Weighted Anderson clusters for the spin-½ Heisenberg comb on a J₁–J₂ backbone

Each cell n ∈ ℤ has spins aₙ and bₙ of length ½ (ħ = 1), and

H = Σₙ [aₙ·aₙ₊₁ + aₙ·bₙ + aₙ·aₙ₊₂].

Bound the ground-state energy per cell, e, by sharing each coupling among its copies in a finite cluster, equally and then optimally.

Gaps come from the printed, rounded bounds.

If the translates of K add up to H, then e is at least K's lowest level. All bounds are verified and rounded outwards. On the consecutive sites a₁, b₁, a₂, b₂, a₃ (written a₁…a₃), equal shares give

K = (1/2) (a₁·a₂ + a₂·a₃ + a₁·b₁ + a₂·b₂) + a₁·a₃.

The sectors of K begin at −1.192 for total spin ½ (5 multiplets), −0.679 for 3/2 (4) and 0.75 for 5/2 (1). The lowest is a root of 256λ⁴ + 384λ³ + 64λ² − 40λ − 5. So e ≥ −1.192.

The lowest multiplet has ⟨a₁·a₂⟩ = 0.001 and ⟨a₂·a₃⟩ = −0.046; ⟨a₁·b₁⟩ = −0.29 and ⟨a₂·b₂⟩ = −0.74. To first order, moving part of a positive coupling to a copy with a higher mean raises the level. Optimizing and rounding gives

K = 0.65 a₁·a₂ + 0.35 a₂·a₃ + a₁·b₁ + a₁·a₃.

The sectors of K begin at −(30 + 7√3)/40 ≈ −1.0531 for total spin ½, −1.041 for 3/2 and 0.75 for 5/2. So e ≥ −1.054. These shares leave b₂ out altogether. This cluster's −1.046 in the table below uses the shares before rounding.

Matrix-product states of bond dimension χ give e ≤ −0.791 (χ = 2), −0.850 (χ = 4), −0.893 (χ = 8), −0.902 (χ = 16) and −0.903 (χ = 32 to 48). For 11 of the 19 clusters tried, picked by their results, the table has the lower bound with equal shares, that level's total spin, and the bound with optimized shares. A gap is the distance to −0.903 as a fraction of |e| ≈ 0.903.

cluster | spins | states | equal shares | total spin | gap | optimized | gap | time
a₁…a₃ | 5 | 32 | −1.192 | ½ | 32% | −1.046 | 16% | 0.02 s
a₁…b₃ | 6 | 64 | −1.125 | 0 | 25% | −1.045 | 16% | 0.01 s
a₁…a₄ | 7 | 128 | −1.063 | ½ | 18% | −1.024 | 13% | 0.04 s
a₁…b₄ | 8 | 256 | −1.042 | 0 | 15% | −1.024 | 13% | 0.1 s
a₁…a₅ | 9 | 512 | −0.996 | ½ | 10% | −0.935 | 3.5% | 0.2 s
a₁…b₅ | 10 | 1024 | −0.986 | 0 | 9.2% | −0.935 | 3.5% | 0.3 s
a₁…a₆ | 11 | 2048 | −0.975 | ½ | 8.0% | −0.927 | 2.7% | 0.6 s
a₁…b₆ | 12 | 4096 | −0.966 | 0 | 7.0% | −0.927 | 2.7% | 3 s
a₁…a₇ | 13 | 8192 | −0.959 | ½ | 6.2% | −0.918 | 1.7% | 1 s
b₁…b₇ | 13 | 8192 | −0.966 | ½ | 7.0% | −0.927 | 2.7% | 6 s
a₁…b₇ | 14 | 16384 | −0.953 | 0 | 5.5% | −0.918 | 1.7% | 8 s

So −0.918 ≤ e ≤ −0.903. The lower bound comes from the row a₁…b₇, whose shares are listed below. Optimized, a₁…a₅ already beats the −0.953 of 14 spins with equal shares. The cluster b₁…b₇, which cuts a₁·a₂, a₁·b₁, a₀·a₂, a₁·a₃ on the left and a₇·a₈, a₆·a₈, a₇·a₉ on the right, leaves an optimized gap of 0.024, which is 1.6 times the 0.015 of a₁…a₇, which cuts a₀·a₁, a₋₁·a₁, a₀·a₂ on the left and a₇·a₈, a₇·b₇, a₆·a₈, a₇·a₉ on the right. On a₁…a₆ optimizing gains 0.048. With the rest kept equal, reweighting aₙ·aₙ₊₁ alone recovers 24% of the unrounded gain; aₙ·bₙ alone, 22%; aₙ·aₙ₊₂ alone, 10% (separate gains need not add up).

On a₁…b₇, the rounded shares below, listed from left to right, prove e ≥ −0.918. At the optimum, some state of the lowest level gives all copies of a term one mean. The means are uncertified.

term | copies' means at equal shares | new shares | common mean at the optimum | trial state
aₙ·aₙ₊₁ | −0.17, −0.04, −0.09, −0.09, −0.04, −0.17 | 0.05, 0.18, 0.27, 0.27, 0.18, 0.05 | −0.095 | −0.099
aₙ·bₙ | −0.62, −0.61, −0.57, −0.54, −0.57, −0.61, −0.62 | 0.01, 0.03, 0.35, 0.22, 0.35, 0.03, 0.01 | −0.608 | −0.632
aₙ·aₙ₊₂ | −0.25, −0.27, −0.24, −0.27, −0.25 | 0.18, 0.14, 0.36, 0.14, 0.18 | −0.215 | −0.173

Periodic rings have the uncertified energies per cell −0.8977 for 6 cells (above [−0.918, −0.903]), −0.9124 for 7 (inside) and −0.9033 for 8 (inside).

With coupling J on aₙ·aₙ₊₂, the cluster a₁…a₃ has these rounded best shares. The upper bounds use χ ≤ 16.

J | equal-share bound | shares of aₙ·aₙ₊₁ | aₙ·bₙ | e ≥ | e ≤
0.25 | −0.905 | 0.5, 0.5 | 0.25, 0.75 | −0.877 | −0.848
0.5 | −0.935 | 0.65, 0.35 | 0.65, 0.35 | −0.920 | −0.850
1.5 | −1.539 | 0.6, 0.4 | 1, 0 | −1.303 | −1.013
2 | −1.903 | 0.6, 0.4 | 1, 0 | −1.630 | −1.162